OHe⁹⁺ at a bond length of 3, lowest π state: a moment bootstrap for the energy, and which identities to add

An electron moves around two fixed nuclei on the z axis: A, of charge 8, at z = −1.5, and B, of charge 2, at z = 1.5. Its distances are a from A and b from B. E is the lowest level with angular momentum 1 about the z axis. In atomic units, without the constant Coulomb energy between A and B,
  H = −∇²/2 + V, with V = −8/a − 2/b.
A large variational calculation gives E ≈ −8.66062 (computed), and the continuum for this symmetry starts at 0. The task is to prove a lower bound without a basis set.

The configurations are |a − b| ≤ 3 ≤ a + b. Let c = (a² + b² − 9)/(2ab), the cosine of the angle between the directions to A and B. The lowest state is unique and has no nodes beyond those that its symmetry forces, so it is χ times a function of a and b, where χ = x + iy. As ∇²χ = 0, ∇²(χf) = χΔf, where Δf = ∇²f + 2∇χ·∇f/χ. Then
  |∇a|² = 1, |∇b|² = 1, ∇a·∇b = c, Δa = 4/a, Δb = 4/b.

Let ψ be the lowest state, ⟨X⟩ the mean of X with weight |ψ|², and g = ∇ ln(ψ/χ). For any function f, ⟨f(H − E)⟩ = 0, which after integrating by parts reads
  ⟨f|g|²/2 + f(V − E) − Δf/4⟩ = 0.
For any vector field Y, integrating by parts gives
  ⟨Y·g + div Y/2⟩ = 0,
where div includes the weight |χ|², so that div(h∇v) = ∇h·∇v + hΔv. Here Y and ∇f must stay bounded near the charges, have no jumps, and grow at most like a power, so that no boundary term is left. The bootstrap keeps a few of these identities, forgets that they come from a wave function, and allows any probability distribution of the configuration and of g that satisfies them. The bound is the lowest energy of any allowed distribution. An identity that this distribution already satisfies can't improve it alone. One that it violates may not either, if other distributions tie with it. To prove a bound, add the identities with multipliers, so that f and Y become sums. Completing the square in g gives
  ⟨f(V − E) − Δf/4 + div Y/2 − |Y|²/(2f)⟩ ≤ 0, provided that f ≥ 0.
So if the function in these brackets is nowhere negative with E₀ in place of E, then (E − E₀)⟨f⟩ ≥ 0, and E ≥ E₀. “Proved” means that this was verified rigorously for all configurations by Bernstein subdivision. Proved bounds are rounded down, and the gaps and their percentages come from the bounds and E as printed. Limits are for ε → 0⁺, and a vanishing probability can still add to a mean that is large there. The distributions are rounded, so they meet even the kept identities only to within about 3% of their terms.

Each round scans a list of 28 simple identities for single additions, taking each f with its matching Y. It also looks for groups, by adding all the identities up to some degree and, if they gain, dropping the least useful in turn. It sets aside additions that gain too little, are numerically doubtful, or would bring more than 6 new identities or 17 in all. Of the rest it keeps the one with the largest estimate of ln(old gap/new gap)/(n + 1), even if another has a better bound. Here n is the number of identities added, and the gap is to the computed E. Any other additions shown are picked afterwards, and only if their bounds are worse and don't nearly tie. The tests on the distributions also come afterwards, and play no part in the choice.

Start with (1), (2) and (3):
  (1) f = 1: ⟨|g|²⟩/2 − 8⟨1/a⟩ − 2⟨1/b⟩ − E = 0.
  (2) Y = ∇a: ⟨∇a·g⟩ + 2⟨1/a⟩ = 0.
  (3) Y = ∇b: ⟨∇b·g⟩ + 2⟨1/b⟩ = 0.
With f = 1 and Y = 4∇a + ∇b, E ≥ −12.5 is proved, which leaves a gap of 3.8 to the computed E.
The allowed distribution with the lowest energy is about this one (computed), which no wave function has:
  probability 1 at a = 0.5, b = 3.5 (on the axis, on the side of A), with g = −4∇a − ∇b
  probability 2.2ε at a = 3 + ε, b = ε (at B), with g = −4∇a − ∇b
  probability 0.5ε at a = ε, b = 3 + ε (at A), with g = −4∇a − ∇b

Round 1. Some of the candidate identities, tested on this distribution with E = −12.5:
  (4) f = a: ⟨a|g|²⟩/2 − ⟨1/a⟩ − 8 − 2⟨a/b⟩ − E⟨a⟩ = 0.
    Here the left side is 6.3 − 2.5 − 8.0 − 13.5 + 6.3 ≈ −11.4.
  (5) Y = a∇a: ⟨a∇a·g⟩ + 5/2 = 0.
    Here the left side is −2.50 + 2.50 ≈ 0.00.
  (6) Y = a∇b: ⟨a∇b·g⟩ + 2⟨a/b⟩ + ⟨c⟩/2 = 0.
    Here the left side is −2.5 + 13.5 + 0.5 ≈ 11.5.
  (7) f = a³: ⟨a³|g|²⟩/2 − 9⟨a⟩/2 − 2⟨a³/b⟩ − 8⟨a²⟩ − E⟨a³⟩ = 0.
    Here the left side is 2 − 2 − 119 − 2 + 2 ≈ −119.
  (8) Y = a³∇a: ⟨a³∇a·g⟩ + 7⟨a²⟩/2 = 0.
    Here the left side is −0.625 + 0.875 ≈ 0.250.
  (9) Y = a³∇b: ⟨a³∇b·g⟩ + 2⟨a³/b⟩ + 3⟨a²c⟩/2 = 0.
    Here the left side is −0.6 + 119 + 0.4 ≈ 119.
Adding identities to those kept so far would give (computed):
  (4), (5) and (6): E ≥ −8.98
  (7), (8) and (9): E ≥ −8.70
Keep (7), (8) and (9). Leaving one of them out would give, for example (computed):
  (7) and (8) alone: no gain (meaning under about 1% of what is left to gain)
With f = 1 + 0.006a³ and Y = (4.006 − 0.04a³)∇a + (0.029 + 0.06a³)∇b, E ≥ −8.706 is proved, which leaves a gap of 0.045.

Round 2. Some of the candidate identities:
  (10) f = b: ⟨b|g|²⟩/2 − ⟨1/b⟩ − 2 − 8⟨b/a⟩ − E⟨b⟩ = 0.
  (11) Y = b∇a: ⟨b∇a·g⟩ + 2⟨b/a⟩ + ⟨c⟩/2 = 0.
  (12) Y = b∇b: ⟨b∇b·g⟩ + 5/2 = 0.
  (13) f = a²: ⟨a²|g|²⟩/2 − 5/2 − 2⟨a²/b⟩ − 8⟨a⟩ − E⟨a²⟩ = 0.
  (14) Y = a²∇a: ⟨a²∇a·g⟩ + 3⟨a⟩ = 0.
  (15) Y = a²∇b: ⟨a²∇b·g⟩ + 2⟨a²/b⟩ + ⟨ac⟩ = 0.
Adding identities to those kept so far would give (computed):
  (10), (11) and (12): E ≥ −8.672
  (12): E ≥ −8.687
  (4), (5) and (6): E ≥ −8.686
  (6), (10) and (11): E ≥ −8.667
  (13), (14) and (15): E ≥ −8.692
Keep (6), (10) and (11). Leaving one of them out would give, for example (computed):
  (6) and (10) alone: E ≥ −8.672
  (10) and (11) alone: E ≥ −8.674
With f = 1 + 0.218b + 0.001a³ and Y = (4.218 + 0.8b − 0.0279a³)∇a + (0.0877 + 0.15a + 0.024a³)∇b, E ≥ −8.6671 is proved, which leaves a gap of 0.0065.
The allowed distribution with the lowest energy is about this one (computed), which no wave function has:
  probability 0.54999999995 at a = 0.83, b = 3.25 (on the side of A), with g = −3.98∇a − 0.13∇b
  probability 0.27 at a = 0.51, b = 2.49 (between A and B, on the side of A), with g = −4.02∇a − 0.11∇b
  probability 0.16 at a = 0.2, b = 3.2 (on the axis, on the side of A), with g = −3.99∇a − 0.069∇b
  probability 0.019 at a = 1.23, b = 4.23 (on the axis, on the side of A), with g = −3.92∇a − 0.16∇b
  probability 0.001 at a = 3.31, b = 0.31 (on the axis, on the side of B), with g = −3.13∇a − 1.32∇b
  probability 0.00000000005 at a = 500, b = 503 (on the axis, on the side of A), with g = 27.9∇a − 24∇b

Round 3. Some of the candidate identities, tested on this distribution with E = −8.6671:
  (16) f = a²b: ⟨a²b|g|²⟩/2 − ⟨a²/b⟩ − 5⟨b⟩/2 − 2⟨a²⟩ − 8⟨ab⟩ − ⟨ac⟩ − E⟨a²b⟩ = 0.
    Here the left side is 12.6 − 0.2 − 7.6 − 1.0 − 16.2 − 0.1 + 13.5 ≈ 1.0.
  (17) Y = a²b∇a: ⟨a²b∇a·g⟩ + 3⟨ab⟩ + ⟨a²c⟩/2 = 0.
    Here the left side is −6.22 + 6.09 + 0.07 ≈ −0.06.
  (18) Y = a²b∇b: ⟨a²b∇b·g⟩ + 5⟨a²⟩/2 + ⟨abc⟩ = 0.
    Here the left side is −2.09 + 1.24 + 0.48 ≈ −0.37.
  (19) Y = b²∇b: ⟨b²∇b·g⟩ + 3⟨b⟩ = 0.
    Here the left side is −11.9 + 9.2 ≈ −2.7.
  (12) as above.
    Here the left side is −2.98 + 2.50 ≈ −0.48.
  (20) Y = ab∇a: ⟨ab∇a·g⟩ + 5⟨b⟩/2 + ⟨ac⟩/2 = 0.
    Here the left side is −8.15 + 7.63 + 0.06 ≈ −0.46.
  (21) f = b²: ⟨b²|g|²⟩/2 − 5/2 − 8⟨b²/a⟩ − 2⟨b⟩ − E⟨b²⟩ = 0.
    Here the left side is 76 − 3 − 150 − 6 + 82 ≈ −1.
  (22) Y = b²∇a: ⟨b²∇a·g⟩ + 2⟨b²/a⟩ + ⟨bc⟩ = 0.
    Here the left side is −38.0 + 37.5 + 0.7 ≈ 0.2.
Adding identities to those kept so far would give (computed):
  (16), (17) and (18): E ≥ −8.6643
  (19): E ≥ −8.6662
  (12): E ≥ −8.6663
  (20): E ≥ −8.6667
  (19), (21) and (22): E ≥ −8.6654
Keep (16), (17) and (18). Leaving one of them out would give, for example (computed):
  (16) and (18) alone: E ≥ −8.6659
  (16) and (17) alone: E ≥ −8.6655
With f = 1 + 0.1525b − 0.00438a³ + 0.0052a²b and Y = (4.0332 + 0.6b − 0.042a³ + 0.025a²b)∇a + (0.0793 + 0.1a + 0.0233a³ − 0.007a²b)∇b, E ≥ −8.6644 is proved, which leaves a gap of 0.0038.

Round 4. Adding identities to those kept so far would give (computed):
  (12): E ≥ −8.6627
  (20): no gain
  (4) and (5): E ≥ −8.6641
Keep (12). With f = 1 + 0.04147b − 0.00486a³ + 0.0061a²b and Y = (4.02145 + 0.16b − 0.044a³ + 0.03a²b)∇a + (0.03203 + 0.08a − 0.003b + 0.024a³ − 0.008a²b)∇b, E ≥ −8.6628 is proved, which leaves a gap of 0.0022.
The allowed distribution with the lowest energy is about this one (computed), which no wave function has:
  probability 0.446 at a = 0.368, b = 3.102 (on the side of A), with g = −4∇a − 0.044∇b
  probability 0.41 at a = 0.921, b = 3.21 (on the side of A), with g = −4∇a − 0.081∇b
  probability 0.085 at a = 0.75, b = 2.25 (between A and B, on the side of A), with g = −4∇a − 0.078∇b
  probability 0.059 at a = 0.25, b = 2.75 (between A and B, on the side of A), with g = −4.01∇a − 0.038∇b

Round 5. Some of the candidate identities, tested on this distribution with E = −8.6628:
  (13) as above.
    Here the left side is 3.71 − 2.50 − 0.30 − 4.96 + 3.98 ≈ −0.07.
  (14) as above.
    Here the left side is −1.85 + 1.86 ≈ 0.01.
  (15) as above.
    Here the left side is −0.415 + 0.301 + 0.113 ≈ −0.001.
  (5) as above.
    Here the left side is −2.49 + 2.50 ≈ 0.01.
  (20) as above.
    Here the left side is −7.65 + 7.63 + 0.06 ≈ 0.04.
Adding identities to those kept so far would give (computed):
  (13), (14) and (15): E ≥ −8.66132
  (5): E ≥ −8.66261
  (20): E ≥ −8.66258
Keep (13), (14) and (15). Leaving one of them out would give, for example (computed):
  (13) and (14) alone: E ≥ −8.66196
  (13) and (15) alone: E ≥ −8.66264
With f = 1 + 0.00674b − 0.0634a² − 0.00317a³ + 0.0198a²b and Y = (4.056933 + 0.008b − 0.3a² − 0.0154a³ + 0.089a²b)∇a + (0.01232 + 0.068a − 0.0043b + 0.035a² − 0.0025a³ − 0.0023a²b)∇b, E ≥ −8.66135 is proved, which leaves a gap of 0.00073.

Round 6. Adding identities to those kept so far would give (computed):
  (20): E ≥ −8.66132
  (5): no gain
  (4) and (5): no gain
  (19): E ≥ −8.66107
Keep (19). With f = 1 + 0.0026b − 0.0566a² − 0.003609a³ + 0.018a²b and Y = (4.02523 + 0.002b − 0.27a² − 0.01721a³ + 0.0814a²b)∇a + (0.024657 + 0.058a − 0.0103b + 0.034a² + 0.001b² − 0.0007a³ − 0.0036a²b)∇b, E ≥ −8.66109 is proved, which leaves a gap of 0.00047.

With 17 identities, the gap is 0.012% of the first one, and 0.0054% of the binding energy.